NH₃⁹⁺ as two crossed pairs: a lower bound from the local energy of a combination of Slater functions

An electron moves around these fixed nuclei, with positions (x, y, z) in bohr:
  1: charge 7 at (0.001, 0, 0.001)
  2: charge 1 at (−0.099, 0.1, −0.239)
  3: charge 1 at (−0.099, −0.1, −0.239)
  4: charge 1 at (−0.199, 0, 0.001)
E is the ground-state energy. In atomic units, without the constant repulsion between the nuclei, H = −∇²/2 + V, where V is the sum over the nuclei of −(charge)/(distance from the nucleus). Write Δ for ∇².
A variational calculation with many Gaussians gives E ≈ −36.024 (computed). The task is to prove a lower bound without a basis set.

Terms that are alike share a coefficient, and are written as sums:
  Σ is over all the nuclei
  Σ_A is over nucleus 1
  Σ_C is over nucleus 4
  Σ_K is over the pair (1, 4), 0.20 apart
  Σ_L is over the pair (2, 3), 0.20 apart
  Σ_M is over the pairs (1, 2) and (1, 3), 0.28 apart
  Σ_N is over the pairs (2, 4) and (3, 4), 0.28 apart
  Σ_U is over the triples (1, 2, 4) and (1, 3, 4)
Inside a sum, a, b and d are the electron's distances from the first, second and third nucleus. So |∇a| = 1 and Δa = 2/a, and c = ∇a·∇b is the cosine of the angle between the directions to the two nuclei. Also r² = x² + y² + z².

For a positive function P, which may have cusps but no kink across a surface, the local energy of φ = P is
  W = Hφ/φ = V − ΔP/(2P).
For any state ψ, integration by parts gives ⟨ψ|H − W|ψ⟩ = ∫|∇ψ − ψ∇φ/φ|²/2 ≥ 0, so E ≥ inf W (Barta's inequality). If P is a linear combination of fixed functions, W ≥ a given bound is one linear constraint on the coefficients for each point, so the best bound comes from linear programs, and needs no integrals. Only a few constraints are active. Adding a multiple of f to P changes W at the rate ((V − W)f − Δf/2)/P. The sum of these rates, weighted by the active constraints' Lagrange multipliers, is the rate at which the best bound starts to change, so it gives the coefficient's sign. The exception is an f that outgrows P far away, as a negative coefficient would then make P negative. Limits are for ε → 0⁺. Where W diverges, the constraint is that its leading coefficient is not negative, and the rates are those of that coefficient. The rates use the printed coefficients. Multipliers and optimized values are only computed. The multipliers add up to 1, apart from those where W diverges, and negligible ones are left out. “Proved” means that P > 0 and W ≥ the bound were verified for all configurations by interval arithmetic on boxes, with 1/r as a coordinate far away, and with each pole bounded through its coefficient. Proved bounds are rounded down, and the gaps and their percentages come from the bounds and E as printed.

Far away, W tends to −k²/2 if P falls off as exp(−kr), so the bound can only approach E if k ≤ √(−2E) ≈ 8.49. Start with equal orbitals on all the nuclei, P = Σ(exp(−7.9a)). At a nucleus, W has a pole with coefficient 7.9/P minus the charge. For one nucleus of each kind:
  nucleus 1: P ≈ 1.427, coefficient −1.464
  nucleus 2: P ≈ 1.427, coefficient 4.536
  nucleus 4: P ≈ 1.427, coefficient 4.536
A negative pole leaves W unbounded below, so this gives no bound.

Each new term comes from a scan of simple ones, with exponents and constants sized from the variational calculation. Every candidate in turn is added, with all the coefficients roughly optimized, and is set aside if that fails or makes them very large. One of the rest is picked by how close its bound comes to the computed E, with a penalty for a long formula. The other candidates shown are sampled afterwards, favouring those that gain, but leaving out any that beat it or nearly tie. Pairs of the candidates shown are tried too, though some may be skipped. A pair is kept only if it looks clearly better than those tried that include the term picked and have no tiny coefficient. The search also tries dropping a term that it added earlier. These tries are reported only when they are adopted.

Round 1. About 140 candidates are tried for a term βf, including these:
  f = Σ_K((a + b)² exp(−3.95a − 3.95b)), Δf = Σ_K((4(a + b)/a − 7.9(a + b)²/a + 4(a + b)/b − 7.9(a + b)²/b + 4(1 + c) − 31.6(1 + c)(a + b) + 31.205(1 + c)(a + b)²) exp(−3.95a − 3.95b)). It outgrows P far away, so β ≥ 0.
  f = Σ_M(exp(−7.9a)/(0.5 + b)), Δf = Σ_M((−15.8/(a(0.5 + b)) + 62.41/(0.5 + b) − 2/(b(0.5 + b)²) + 15.8c/(0.5 + b)² + 2/(0.5 + b)³) exp(−7.9a)).
  f = Σ_M(exp(−7.9a − 3.95b)), Δf = Σ_M((−15.8/a − 7.9/b + 15.6025(5 + 4c)) exp(−7.9a − 3.95b)).
  f = Σ_M(exp(−7.9a)/(0.2 + b)), Δf = Σ_M((−15.8/(a(0.2 + b)) + 62.41/(0.2 + b) − 2/(b(0.2 + b)²) + 15.8c/(0.2 + b)² + 2/(0.2 + b)³) exp(−7.9a)).
  f = Σ_A(exp(−7.9a)/(0.5 + a)), Δf = Σ_A((−15.8/(a(0.5 + a)) + 62.41/(0.5 + a) − 2/(a(0.5 + a)²) + 15.8/(0.5 + a)² + 2/(0.5 + a)³) exp(−7.9a)).
  f = exp(−15√(0.1 + r²)), Δf = (225r²/(0.1 + r²) + 15r²/((0.1 + r²)√(0.1 + r²)) − 45/√(0.1 + r²)) exp(−15√(0.1 + r²)).
With all the coefficients optimized again:
  f | best β | bound
  Σ_K((a + b)² exp(−3.95a − 3.95b)) | no bound
  Σ_M(exp(−7.9a)/(0.5 + b)) | 4.1 | −42
  Σ_M(exp(−7.9a − 3.95b)) | 5.1 | −55
  Σ_M(exp(−7.9a)/(0.2 + b)) | 2.7 | −45
  Σ_A(exp(−7.9a)/(0.5 + a)) | 4.0 | −48
  exp(−15√(0.1 + r²)) | −43 | −80
Keep Σ_M(exp(−7.9a)/(0.5 + b)), so that P = Σ(exp(−7.9a)) + β Σ_M(exp(−7.9a)/(0.5 + b)).
With β = 4, E ≥ −42.1 is proved, which leaves a gap of 6.1 to the computed E.
At the optimum, the active constraint is:
  (1) (−0.1, 0, 0.1), 0.14 from nuclei 1 and 4: multiplier 1

Round 2. About 140 candidates are tried for a term γf, including these:
  f = y² exp(−7.9√(0.03 + r²))/(0.03 + r²), Δf = (2/(0.03 + r²) − 55.3y²/((0.03 + r²)√(0.03 + r²)) − 14y²/(0.03 + r²)² + 62.41r²y²/(0.03 + r²)² + 39.5r²y²/((0.03 + r²)²√(0.03 + r²)) + 8r²y²/(0.03 + r²)³) exp(−7.9√(0.03 + r²)).
  f = exp(−15√(0.1 + r²)).
  f = Σ_C(a³ exp(−7.9a)), Δf = Σ_C((12a − 63.2a² + 62.41a³) exp(−7.9a)). It outgrows P far away, so γ ≥ 0.
  f = Σ_K(exp(−6.32a − 1.58b)), Δf = Σ_K((−12.64/a − 3.16/b + 2.4964(17 + 8c)) exp(−6.32a − 1.58b)).
  f = Σ_K(a² exp(−7.9b)), Δf = Σ_K((6 − 15.8a²/b + 62.41a² − 31.6ac) exp(−7.9b)). It outgrows P far away, so γ ≥ 0.
  f = Σ_L(exp(−3.95a − 3.95b)), Δf = Σ_L((−7.9/a − 7.9/b + 31.205(1 + c)) exp(−3.95a − 3.95b)).
  f = Σ_M(exp(−7.9b)/(0.2 + a)), Δf = Σ_M((−15.8/(b(0.2 + a)) + 62.41/(0.2 + a) − 2/(a(0.2 + a)²) + 15.8c/(0.2 + a)² + 2/(0.2 + a)³) exp(−7.9b)).
With all the coefficients optimized again:
  f | rate at (1) | best γ | bound
  y² exp(−7.9√(0.03 + r²))/(0.03 + r²) | −0.89 | −0.45 | −41.7
  exp(−15√(0.1 + r²)) | 0.032 | 49 | −40.7
  Σ_C(a³ exp(−7.9a)) | −0.031 | no gain (meaning under about 1% of what is left to gain)
  Σ_K(exp(−6.32a − 1.58b)) | 1.2 | 14 | −39.3
  Σ_K(a² exp(−7.9b)) | −0.25 | no gain
  Σ_L(exp(−3.95a − 3.95b)) | −0.42 | −1.1 | −41.6
  Σ_M(exp(−7.9b)/(0.2 + a)) | −3.0 | −0.39 | −40.6
Keep Σ_K(exp(−6.32a − 1.58b)), so that P = Σ(exp(−7.9a)) + β Σ_M(exp(−7.9a)/(0.5 + b)) + γ Σ_K(exp(−6.32a − 1.58b)).
With γ = 14 and β = 7, E ≥ −39.4 is proved, which leaves a gap of 3.4.
At the optimum, the active constraints are:
  (1) (0.1, 0, 0.07), 0.12 from nucleus 1: multiplier 0.69
  (2) (0.12, 0, −0.3), 0.25 from nuclei 2 and 3: multiplier 0.31

Round 3. So far k = 7.9. Try other values in P = Σ(exp(−ka)) + β Σ_M(exp(−ka)/(0.5 + b)) + γ Σ_K(exp(−0.8ka − 0.2kb)), optimizing the coefficients for each:
  k = 6.1: no bound
  k = 6.7: no bound
  k = 7.3: −40.9
  k = 7.9: −39.3
  k = 8.4: −41.3
So k stays at 7.9.

Round 4. About 140 candidates are tried for a term δf, including these:
  f = Σ_K(exp(−3.95a − 3.95b)/(a + b)), Δf = Σ_K((−7.9/(a(a + b)) − 7.9/(b(a + b)) + 31.205(1 + c)/(a + b) − 2/(a(a + b)²) − 2/(b(a + b)²) + 15.8(1 + c)/(a + b)² + 4(1 + c)/(a + b)³) exp(−3.95a − 3.95b)).
  f = Σ_M(exp(−7.9a − 3.95b)).
  f = Σ_K(exp(−1.58a − 6.32b)), Δf = Σ_K((−3.16/a − 12.64/b + 2.4964(17 + 8c)) exp(−1.58a − 6.32b)).
  f = x exp(−7.9√(0.03 + r²))/(0.03 + r²), Δf = (−39.5x/((0.03 + r²)√(0.03 + r²)) − 10x/(0.03 + r²)² + 62.41r²x/(0.03 + r²)² + 39.5r²x/((0.03 + r²)²√(0.03 + r²)) + 8r²x/(0.03 + r²)³) exp(−7.9√(0.03 + r²)).
  f = Σ_K(b exp(−7.9a)), Δf = Σ_K((2/b − 15.8b/a + 62.41b − 15.8c) exp(−7.9a)). It outgrows P far away, so δ ≥ 0.
  f = Σ_K((a² − b²) exp(−15a)), Δf = Σ_K((−90a + 30b²/a + 225a² − 225b² + 60bc) exp(−15a)).
With all the coefficients optimized again:
  f | rates at (1), (2) | weighted sum | best δ | bound
  Σ_K(exp(−3.95a − 3.95b)/(a + b)) | −1.7, −0.48 | −1.3 | −0.29 | −38.9
  Σ_M(exp(−7.9a − 3.95b)) | −0.29, −0.18 | −0.26 | −2.6 | −38.5
  Σ_K(exp(−1.58a − 6.32b)) | −0.27, −0.049 | −0.20 | −1.2 | −39.1
  x exp(−7.9√(0.03 + r²))/(0.03 + r²) | 4.1, 0.17 | 2.9 | 0.57 | −38.7
  Σ_K(b exp(−7.9a)) | 0.22, 0.15 | 0.20 | 6.1 | −38.3
  Σ_K((a² − b²) exp(−15a)) | −0.056, 0.0083 | −0.036 | −5.6 | −39.1
Keep Σ_K(b exp(−7.9a)), so that P = Σ(exp(−7.9a)) + β Σ_M(exp(−7.9a)/(0.5 + b)) + γ Σ_K(exp(−6.32a − 1.58b)) + δ Σ_K(b exp(−7.9a)).
With δ = 6, γ = 10 and β = 3.7, E ≥ −38.3 is proved, which leaves a gap of 2.3.
At the optimum, the active constraints are:
  (1) (0.01, 0, 0.08), 0.080 from nucleus 1: multiplier 0.56
  (2) (−0.2, 0, −0.16), 0.16 from nuclei 2, 3 and 4: multiplier 0.44

Round 5. About 130 candidates are tried for a term ηf, including these:
  f = Σ_N(a exp(−7.9b)), Δf = Σ_N((2/a − 15.8a/b + 62.41a − 15.8c) exp(−7.9b)).
  f = Σ_M((a + b)² exp(−3.95a − 3.95b)), Δf = Σ_M((4(a + b)/a − 7.9(a + b)²/a + 4(a + b)/b − 7.9(a + b)²/b + 4(1 + c) − 31.6(1 + c)(a + b) + 31.205(1 + c)(a + b)²) exp(−3.95a − 3.95b)). It outgrows P far away, so η ≥ 0.
  f = Σ_L((a + b)² exp(−3.95a − 3.95b)), Δf = Σ_L((4(a + b)/a − 7.9(a + b)²/a + 4(a + b)/b − 7.9(a + b)²/b + 4(1 + c) − 31.6(1 + c)(a + b) + 31.205(1 + c)(a + b)²) exp(−3.95a − 3.95b)). It outgrows P far away, so η ≥ 0.
  f = Σ_M(exp(−10a − 10b)), Δf = Σ_M((−20/a − 20/b + 200 + 200c) exp(−10a − 10b)).
  f = Σ_K(exp(−10a − 10b)), Δf = Σ_K((−20/a − 20/b + 200 + 200c) exp(−10a − 10b)).
With all the coefficients optimized again:
  f | rates at (1), (2) | weighted sum | best η | bound
  Σ_N(a exp(−7.9b)) | −0.58, −1.1 | −0.81 | −0.82 | −37.69
  Σ_M((a + b)² exp(−3.95a − 3.95b)) | −0.33, −0.049 | −0.21 | no gain
  Σ_L((a + b)² exp(−3.95a − 3.95b)) | −0.14, −0.12 | −0.13 | no gain
  Σ_M(exp(−10a − 10b)) | −0.26, −0.19 | −0.23 | −2.6 | −37.91
  Σ_K(exp(−10a − 10b)) | −0.16, −0.26 | −0.20 | −1.7 | −38.00
Keep Σ_N(a exp(−7.9b)), so that P = Σ(exp(−7.9a)) + β Σ_M(exp(−7.9a)/(0.5 + b)) + γ Σ_K(exp(−6.32a − 1.58b)) + δ Σ_K(b exp(−7.9a)) + η Σ_N(a exp(−7.9b)).
With η = −0.8, δ = 9, γ = 12 and β = 3.7, E ≥ −37.71 is proved, which leaves a gap of 1.7.
At the optimum, the active constraints are:
  (1) (0, 0, 0.07), 0.069 from nucleus 1: multiplier 0.5
  (2) (0.06, 0, −0.25), 0.19 from nuclei 2 and 3: multiplier 0.33
  (3) (−0.21, 0, −0.16), 0.16 from nucleus 4: multiplier 0.09
  (4) (−0.25, 0, 0.09), 0.10 from nucleus 4: multiplier 0.08

Round 6. About 130 candidates are tried for a term ζf, including these:
  f = Σ_N(exp(−6.32a − 1.58b)), Δf = Σ_N((−12.64/a − 3.16/b + 2.4964(17 + 8c)) exp(−6.32a − 1.58b)).
  f = Σ_L(ab exp(−7.5a − 7.5b)), Δf = Σ_L((2a/b + 2b/a − 15a(2 + c) − 15b(2 + c) + 2c + 112.5ab(1 + c)) exp(−7.5a − 7.5b)).
  f = x² exp(−7.9√(0.03 + r²))/(0.03 + r²), Δf = (2/(0.03 + r²) − 55.3x²/((0.03 + r²)√(0.03 + r²)) − 14x²/(0.03 + r²)² + 62.41r²x²/(0.03 + r²)² + 39.5r²x²/((0.03 + r²)²√(0.03 + r²)) + 8r²x²/(0.03 + r²)³) exp(−7.9√(0.03 + r²)).
  f = Σ_K(exp(−7.9a)/(0.5 + b)), Δf = Σ_K((−15.8/(a(0.5 + b)) + 62.41/(0.5 + b) − 2/(b(0.5 + b)²) + 15.8c/(0.5 + b)² + 2/(0.5 + b)³) exp(−7.9a)).
  f = Σ_K(exp(−7.9a)/(0.2 + b)), Δf = Σ_K((−15.8/(a(0.2 + b)) + 62.41/(0.2 + b) − 2/(b(0.2 + b)²) + 15.8c/(0.2 + b)² + 2/(0.2 + b)³) exp(−7.9a)).
  f = Σ_L((a² − b²) exp(−20a) + (b² − a²) exp(−20b)), Δf = Σ_L((−120a + 40b²/a + 400a² − 400b² + 80bc) exp(−20a) + (40a²/b − 120b − 400a² + 80ac + 400b²) exp(−20b)).
  f = Σ_M(exp(−10a − 10b)).
With all the coefficients optimized again:
  f | rates at (1), (2), (3), (4) | weighted sum | best ζ | bound
  Σ_N(exp(−6.32a − 1.58b)) | −1.0, 0.68, 3.0, −0.10 | −0.014 | no gain
  Σ_L(ab exp(−7.5a − 7.5b)) | −0.0043, 0.023, 0.024, −0.0021 | 0.0074 | 88 | −37.59
  x² exp(−7.9√(0.03 + r²))/(0.03 + r²) | −0.52, −0.18, 0.31, 0.64 | −0.24 | −0.52 | −37.62
  Σ_K(exp(−7.9a)/(0.5 + b)) | 0.66, −0.37, −0.40, −0.10 | 0.16 | 0.24 | −37.67
  Σ_K(exp(−7.9a)/(0.2 + b)) | 0.95, −0.83, −1.1, −0.44 | 0.067 | no gain
  Σ_L((a² − b²) exp(−20a) + (b² − a²) exp(−20b)) | 0.00042, 0.052, 0.078, 0.00068 | 0.024 | 6.1 | −37.60
  Σ_M(exp(−10a − 10b)) | −0.24, −0.22, −0.21, −0.10 | −0.22 | −1.4 | −37.42
Keep Σ_M(exp(−10a − 10b)), so that P = Σ(exp(−7.9a)) + β Σ_M(exp(−7.9a)/(0.5 + b)) + γ Σ_K(exp(−6.32a − 1.58b)) + δ Σ_K(b exp(−7.9a)) + η Σ_N(a exp(−7.9b)) + ζ Σ_M(exp(−10a − 10b)).
With ζ = −1.4, η = −0.76, δ = 7.4, γ = 11 and β = 3.6, E ≥ −37.45 is proved, which leaves a gap of 1.4.
At the optimum, the active constraints are:
  (1) (−0.15, 0.17, −0.06), 0.19 from nucleus 4: multiplier 0.52
  (2) (−0.13, 0, −0.15), 0.14 from nuclei 2 and 3: multiplier 0.31
  (3) (0.01, 0, 0.08), 0.080 from nucleus 1: multiplier 0.17

Round 7. About 130 candidates are tried for a term κf, including these:
  f = Σ_M(exp(−7.5a − 7.5b)), Δf = Σ_M((−15/a − 15/b + 112.5(1 + c)) exp(−7.5a − 7.5b)).
  f = Σ_M((b² − a²) exp(−15b)), Δf = Σ_M((30a²/b − 90b − 225a² + 60ac + 225b²) exp(−15b)).
  f = Σ_U(abd exp(−2.7a − 2.7b − 2.7d)).
One more from the sample is left out, because its weighted sum of rates is unreliable.
With all the coefficients optimized again:
  f | rates at (1), (2), (3) | weighted sum | best κ | bound
  Σ_M(exp(−7.5a − 7.5b)) | −0.16, 0.98, −0.40 | 0.15 | 1.8 | −37.35
  Σ_M((b² − a²) exp(−15b)) | 0.070, 0.28, −0.0067 | 0.12 | 3.5 | −37.17
  Σ_U(abd exp(−2.7a − 2.7b − 2.7d)) | −0.0084, −0.013, −0.032 | −0.014 | no gain
Keep Σ_M((b² − a²) exp(−15b)), so that P = Σ(exp(−7.9a)) + β Σ_M(exp(−7.9a)/(0.5 + b)) + γ Σ_K(exp(−6.32a − 1.58b)) + δ Σ_K(b exp(−7.9a)) + η Σ_N(a exp(−7.9b)) + ζ Σ_M(exp(−10a − 10b)) + κ Σ_M((b² − a²) exp(−15b)).
With κ = 3.5, ζ = −2.5, η = −0.7, δ = 8, γ = 12 and β = 4.1, E ≥ −37.19 is proved, which leaves a gap of 1.2.

In all, P = Σ(exp(−7.9a)) + 4.1 Σ_M(exp(−7.9a)/(0.5 + b)) + 12 Σ_K(exp(−6.32a − 1.58b)) + 8 Σ_K(b exp(−7.9a)) − 0.7 Σ_N(a exp(−7.9b)) − 2.5 Σ_M(exp(−10a − 10b)) + 3.5 Σ_M((b² − a²) exp(−15b))
gives E ≥ −37.19. The gap is 3.2% of the binding energy, −E.